Diffusion coefficient of a lattice gas whose particles have two internal states

Each site of an infinite chain is empty (0) or holds one particle, in state X or Y. Strings of adjacent sites change at these rates, which add where two rules make the same change:
X0 ⇌ 0X: 2 both ways
X ⇌ Y: 1/2 forward, 1/4 back
XY ⇌ YY: 1 forward, 1/2 back
YX ⇌ YY: 1 forward, 1/2 back
In equilibrium the sites are independent, and 0, X, Y have probabilities 1/4, 1/4, 1/2. Particles are conserved, so there is no gap: if nothing else is conserved, hydrodynamics predicts that a wave of small wave number k relaxes at the rate Dk². Bound the Green–Kubo coefficient D.

Bounds are rounded outwards (lower ones down, upper ones up). Percentages come from the printed bounds, and the one after “at least” is rounded down.

The density is 3/4, and the particle number's variance per site is χ = 3/16. By the Varadhan–Spohn formula, Dχ is the infimum of ΣPc(d + δG)². The sum is over the forward moves, of probability P, rate c and particle displacement d, and δG is the change in any weighted count G of local patterns. G = 0 gives Dχ ≤ (1/16)(2) = 1/8, so D ≤ 2/3.

Upper bounds. Let N count a pattern, with * for any site. Scaling one count optimally removes b²/A, where b = ΣPc·d·δG and A = ΣPc·δG². For G = N(XY) − N(YX), the flux Pc splits by (d, δG), apart from (0, 0), as (0, −1): 7/128, (0, 1): 7/128, (1, 0): 1/32, (1, 1): 1/16, (1, 2): 1/32. The distinct gains from a pattern of up to 3 sites that contains no 0, alone or less its mirror image:
G | b | A | D ≤
N(XY) | 1/16 | 9/32 | 0.5926
N(XXY) | 1/64 | 43/512 | 0.6512
N(XYY) | 1/32 | 23/128 | 0.6377
N(XY) − N(YX) | 1/8 | 19/64 | 0.3860
N(XXY) − N(YXX) | 1/32 | 75/1024 | 0.5956
N(XYY) − N(YYX) | 1/16 | 59/256 | 0.5763
Together, N(XY) − N(YX) and N(XXY) − N(YXX) have A = [[304,28], [28,75]]/1024 and b = (1/8, 1/32). The weights −A⁻¹b = (−17/43, −12/43) remove b·A⁻¹b, and give D ≤ 0.3566.

Lower bounds. Take other reversible rates a, of either sign, on the same moves, such that forward minus backward rates in a window equal h(window less its last site) − h(window less its first). Then ΣPa·δG = 0 for every G, and Cauchy–Schwarz gives Dχ ≥ (ΣPad)²/Σ(Pa²/c).
With each rule padded to 2 sites (an odd extra site goes on the right), take a = 1 for X0→0X (c = 2), 1 for XY→YY (c = 3/2), −1 for YX→YY (c = 1), and otherwise 0. Here c counts only the rules as padded. Then h = [X], where brackets test a pattern. So Dχ ≥ (1/16)²/(23/96), and D ≥ 2/23.
With each rule padded to 3 sites (an odd extra site goes on the right), take a = 15 for X00→0X0 (c = 2), 15 for X0X→0XX (c = 2), 15 for X0Y→0XY (c = 2), 8 for 0XX→0YX (c = 1/2), 8 for 0XY→0YY (c = 1/2), −8 for XX0→XY0 (c = 1/2), −11 for YX0→YY0 (c = 3/2), −3 for YXX→YYX (c = 3/2), −3 for YXY→YYY (c = 3/2), 3 for XY0→YY0 (c = 1), 3 for XYX→YYX (c = 1), 3 for XYY→YYY (c = 1), and otherwise 0. Here c counts only the rules as padded. Then h = 15[X*] − 8[XX] − 8[XY] + 4[YX] + 4[YY]. So Dχ ≥ (15/16)²/(1847/96), and D ≥ 0.2436.

Optimizing over all patterns, or all such rates, within a window:
sites | independent choices of a | D ≥ | D ≤ | seconds
2 | 1 | 0.08695 | 0.3860 | <0.01
3 | 3 | 0.2437 | 0.3424 | 0.01
4 | 10 | 0.2937 | 0.3350 | 0.06
5 | 28 | 0.3204 | 0.3338 | 0.6
6 | 87 | 0.3272 | – | 0.8

So 0.3272 ≤ D ≤ 0.3338, a width of 2.0% of the upper bound. The uncorrelated estimate G = 0 is too high by at least 99%. With the same rates at other densities (a on 5 sites, G on 4):
density | bound from G = 0 | D ≥ | D ≤
1/4 | 0.6667 | 0.5099 | 0.5260
1/2 | 0.6667 | 0.4017 | 0.4193
9/10 | 0.6667 | 0.2798 | 0.2921
27/28 | 0.6667 | 0.2637 | 0.2750